A random-field ferromagnet on the triangular lattice, repeating every 16 sites

The infinite triangular lattice consists of the integer points (x, y), with metric R² = x² + xy + y². Spins σ = ±1 have H = −Σ J σσ′ − Σ η σ, with bonds on the pairs at R² = 1. The couplings have periods (4,0) and (0,4). Counting x from 0 along each row, the rows y = 0 to 3 of a cell are abcd, efgh, ijkl, mnop. Two letters name a bond, which may cross into the next cell. Unless listed, J = 1 and η = 0.

Sample 1: η = −1 on b, k; η = 2 on n; η = −3 on l, m; η = 4 on j; η = −5 on f; η = 5 on o; η = −6 on a; η = 6 on d.
Sample 2: η = −1 on i, p; η = 2 on k; η = −3 on e; η = −4 on b; η = 5 on d, g, j, l.
Sample 3: η = 3 on g; η = −4 on d, n; η = 5 on f, i.
Sample 4: η = −1 on c; η = 1 on g; η = −2 on a, d, k, m, o; η = −3 on n; η = −4 on b, l; η = 4 on f; η = 5 on e, j, p; η = −6 on i.

Bound each sample's ground-state energy per cell, E₀, over all configurations of the infinite lattice.

Per cell, E = −S + 2W, where S is the sum of the strengths |J| and |η|, and W is that sum over the broken (positive) terms. A path of bonds between opposite fields, written [a…b], must break a bond or an end's field. If such paths are weighted so that those through each term add to at most its strength, their total weight is at most W. Those tried here repeat no letter and have at most 6 terms.

Sample 1 has S = 84. Its shortest candidates have 3 terms ([ad], [an], [bn], [bo], [dm], [fj], [jk], [jm], [kn], [ko], [lo], [mn]), and the best weights give W ≥ 9. Breaking ad, an, dm, fj, jm, lo, mn, b, k in every cell (a single letter is a field) would pay for these, but gives [ahd] no break. Allowing up to 4 terms (60 candidates) gives 17.
The certificate puts weight 1 on [an], [ad], [fj], [jm], [jk], [lo], [mn], [amd], [ahd], [bcd], [dpm], [dgf], [fbo], [fco], [fij], [lpo], [lko]. So E₀ ≥ −84 + 2·17 = −50.
Setting σ = +1 only on d breaks ad, cd, dg, dh, dm, dp, j, n, o, so W = 17 and E₀ = −50. The shortest paths proved 53% of W. A ground state can break terms with spare strength only at zero density, and here these are ab, ae, be, bn, cg, cp, ef, eh, ei, el, gh, gj, gk, hk, hl, il, im, ip, jn, kn, no, a.

Sample 2 has S = 79. Its shortest candidates have 3 terms ([dp], [el], [ij], [il], [lp]), and the best weights give W ≥ 3. Breaking el, i, p in every cell would pay for these, but gives [bfj] no break. Allowing up to 4 terms (45 candidates) gives 9.
The certificate puts weight 1 on [el], [ij], [lp], [bfj], [bnk], [bok], [bcg], [dae], [ehg]. So E₀ ≥ −79 + 2·9 = −61.
Setting σ = +1 on the whole cell breaks b, e, i, p, so W = 9 and E₀ = −61. The shortest paths proved 33% of W.

Sample 3 has S = 69. Its shortest candidate has 3 terms ([dg]), and the best weights give W ≥ 1. Breaking dg in every cell would pay for it, but gives [dhg] no break. Allowing up to 4 terms (13 candidates) gives 8.
The certificate puts weight 1 on [dg], [dhg], [dpi], [dcf], [fbn], [gkn], [imn], [ijn]. So E₀ ≥ −69 + 2·8 = −53.
Setting σ = +1 on the whole cell breaks d, n, so W = 8 and E₀ = −53. The shortest paths proved 13% of W.

Sample 4 has S = 96. Its shortest candidates have 3 terms ([ae], [be], [bf], [cf], [cg], [cp], [dg], [dp], [ei], [el], [fi], [gk], [ij], [ip], [jk], [jm], [jn], [lp], [mp], [op]), and the best weights give W ≥ 17. Breaking ae, be, bf, dp, ei, el, fi, ij, ip, jk, jm, jn, lp, mp, op, c, g in every cell would pay for these, but gives [ahe] no break. Allowing up to 4 terms (120 candidates) gives 20.
The certificate puts weight 1 on [ae], [bf], [be], [dp], [ei], [el], [fi], [gk], [ip], [ij], [jn], [jm], [jk], [lp], [mp], [op], [bcf], [cgj], [dgf], [ehl]. So E₀ ≥ −96 + 2·20 = −56.
Setting σ = −1 on the whole cell breaks e, f, g, j, p, so W = 20 and E₀ = −56. The shortest paths proved 85% of W.

All this took 0.2 s, with the cell's paths already listed.